Three proposed lower bounds for Np⁶⁶⁺

In atomic units and in the continuum, 27 electrons around a fixed charge 93 have H = Σ (pᵢ²/2 − 93/rᵢ) + Σ 1/rᵢⱼ, with 351 pairs. E is the lowest energy.
Test these claims.
(a) The shells up to n hold about 2n³/3 electrons and each full one binds by 93², so E ≥ −93²·40.5^(1/3).
(b) The shells hold 2, 8, 17. Each electron is screened by those in lower shells and by half of the others in its own, so E ≥ −2·92.5²/2 − 8·87.5²/8 − 17·75²/18.
(c) Two electrons in the bare 1s orbital repel by at least 1488/35, from ⟨r₁₂⟩ = 35/1488. Adding that to the bare shells, E ≥ −(8649/2)·(2 + 8/4 + 17/9) + 1488/35.

Final and intermediate bounds are rounded outwards (lower ones down, upper ones up). Gaps come from the printed bounds.

1. A trial state. For this bound, take the filling 1s² 2p⁶ 2s² 3d¹⁰ 3s² 3p⁵, which needn't be the atom's own. Average over determinants and drop exchange. By Newton's theorem each pair repels by at most ⟨1/r⟩ of its later member, so each subshell sees a point charge Z* and can be hydrogenic. Within a nodeless one there is a further factor 1 − C(4n, 2n)/16ⁿ, at most 5/8 for 1s, 0.73 for 2p and 0.78 for 3d. Some combination of hydrogenic 2p and 3p is orthogonal to the 2p already chosen, and serves as 3p with energy at most −Z*²/18; likewise for 2s and 3s.
1s²: Z* = 93 − 5/16 = 92.6875, energy −2·92.6875²/2 ≤ −8590
2p⁶: Z* = 93 − 2 − 2.5·0.73 = 89.175, energy −6·89.175²/8 ≤ −5964
2s²: Z* = 93 − 8 − 0.5 = 84.5, energy −2·84.5²/8 ≤ −1785
3d¹⁰: Z* = 93 − 10 − 4.5·0.78 = 79.49, energy −10·79.49²/18 ≤ −3510
3s²: Z* = 93 − 20 − 0.5 = 72.5, energy −2·72.5²/18 ≤ −584
3p⁵: Z* = 93 − 22 − 2 = 69, energy −5·69²/18 ≤ −1322
The sum gives E ≤ −21755.

2. A bound that holds. Without repulsion the levels −8649/(2n²) fill as 2, 8, 17, so E ≥ −(8649/2)·(2 + 8/4 + 17/9) = −50933/2 ≥ −25467.

3. The claims.
(a) comes to −29702 (rounded down), and is sound. The shells up to n hold n(n + 1)(2n + 1)/3, which is more, so the estimate errs on the safe side: exact filling gives −(8649/2)·(2 + 8/4 + 17/9) ≥ −25467.
(b) comes to −21525, and is false: the trial state lies at least 230 below it. Newton's theorem makes that the most screening, not the least, so the number is an upper bound.
(c) comes to −25424 (rounded down), and is sound. Bazley's projection gives Σ 1/rᵢⱼ ≥ (1488/35)n↑n↓ for the 1s occupations, and avoiding it by a move to n = 3 costs 3844.

Result: −25424 ≤ E ≤ −21755. Relative to the trial state's total binding, 21755, the gaps are 17.1% (no repulsion), 36.5% (claim (a)) and 16.9% (claim (c)).